Magnetization steps of spins 1/2 on a truncated octahedron

All 24 sites have spin s = 1/2. H = Σ J Sᵢ·Sⱼ over 36 bonds:
J = 1 on the path 1–2–…–24, 1–6, 1–16, 2–15, 3–12, 4–11, 5–8, 7–18, 9–20, 10–21, 13–22, 14–23, 17–24, 19–24
Bound the lowest energy E(S) of each total spin. With M the total Sᶻ, which M are provably the ground state's in H − hM?

Bounds on E(S) are rounded outwards (lower ones down, upper ones up). Gaps, steps and percentages come from the printed numbers.

The polarized state has E(12) = 36×0.25 = 9. A magnon Σ uᵢS⁻ᵢ lowers this by ε if εuᵢ = Σⱼ J sⱼ(uᵢ − uⱼ). Here Σⱼ J sⱼ is 1.5 on every site, which leads to ε(ε − 1)³(ε − 2)³(ε − 3)(ε² − 2ε + 1/2)³(ε² − 3ε + 3/2)²(ε² − 4ε + 7/2)³ = 0. The largest ε is 3. Magnons are bosons whose hard cores and SᶻSᶻ repulsion (J > 0) only raise the energy, so E(12 − k) ≥ 9 − 3k, and ε is the saturation field. A mode with this ε has u = 1 on {1,3,5,7,9,11,13,15,17,19,21,23} and −1 on {2,4,6,8,10,12,14,16,18,20,22,24}.

For S = 4, split H − 2M into solvable pieces and their symmetry images, whose minima add up to a lower bound. S(A) sums the spins on the sites A, and a ⊗ b → c gives the sizes of two spins and of their sum. M′ is a piece's own M:
  S₁·S₆ − M′ is least at 1/2 ⊗ 1/2 → 0: −0.75 − 1×0 = −0.75 [12 images]
  S(1,15)·S(2,16) − M′ is least at 1 ⊗ 1 → 0: −2 − 1×0 = −2 [6 images]
The pieces' fields total 2×1 = 2 on every site. The sum is −12×0.75 − 6×2 = −21, so at M = S, E(S) ≥ −21 + 2S.

A moment bound minimizes ⟨H⟩ requiring only ⟨O†O⟩ ≥ 0 for spin polynomials O of a given degree (at degree 3, scalars and vectors on connected sites), and that S² acts as S(S+1) in the moments used. From degree 2 it also uses two facts about a sector's lowest state: ⟨[H, Sᵢ·Sⱼ×Sₖ]⟩ = 0, and ⟨[O, [H, O]]⟩ ≥ 0 for O = Σ c Sᵢ·Sⱼ. At S = 4 the sizes are 12 (<0.1 s), 776 (5 s) and 1446 (11 s) moments. Certified bounds on E(S), with the pieces retuned for each S:
S | multiplets | magnons ≥ | pieces ≥ | degree 1 ≥ | degree 2 ≥ | degree 3 ≥ | trial ≤
11 | 23 | 6.000 | 6.000 | −10.501 | 5.999 | 5.999 | 6.000
10 | 252 | 3.000 | 3.000 | −13.251 | 2.973 | 3.056 | 3.106
9 | 1748 | 0.000 | 0.000 | −15.751 | 0.099 | 0.240 | 0.352
8 | 8602 | −3.000 | −3.000 | −18.001 | −2.593 | −2.404 | −2.234
7 | 31,878 | −6.000 | −6.000 | −20.001 | −5.068 | −4.827 | −4.613
6 | 92,092 | −9.000 | −9.000 | −21.751 | −7.250 | −7.000 | −6.737
5 | 211,508 | −12.000 | −11.000 | −23.251 | −9.121 | −8.898 | −8.601
4 | 389,367 | −15.000 | −13.000 | −24.501 | −10.684 | −10.498 | −10.203
3 | 572,033 | −18.000 | −15.000 | −25.501 | −11.931 | −11.780 | −11.508
2 | 653,752 | −21.000 | −15.000 | −26.251 | −12.853 | −12.725 | −12.493
1 | 534,888 | −24.000 | −15.000 | −26.751 | −13.445 | −13.328 | −13.171
0 | 208,012 | −27.000 | −15.000 | −27.001 | −13.709 | −13.593 | −13.536

Relative to the spectrum's width, about 9 + 13.536 = 22.536, the worst gaps to the trial energies are 60% for magnons (at S = 0), 15% for pieces (at S = 3), 73% for degree 1 (at S = 11), 2.3% for degree 2 (at S = 5) and 1.3% for degree 3 (at S = 5).

M = S is lowest wherever its trial energy − hS is below the lower bound − hS′ of every other spin S′. That proves these steps below saturation:
  M = 0 between h = 0 and −13.328 + 13.536 = 0.208
  M = 1 between h = −13.171 + 13.593 = 0.422 and −12.725 + 13.171 = 0.446
  M = 10 between h = 3.106 − 0.24 = 2.866 and 6 − 3.106 = 2.894
  M = 11 between h = 6 − 3.056 = 2.944 and 9 − 6 = 3
The widest of these, at M = 0, spans 6.9% of the saturation field. The table leaves M = 2, 3, 4, 5, 6, 7, 8 and 9 undecided. The graph is bipartite, so Lieb–Mattis gives S = 0 at h = 0 without any numerics.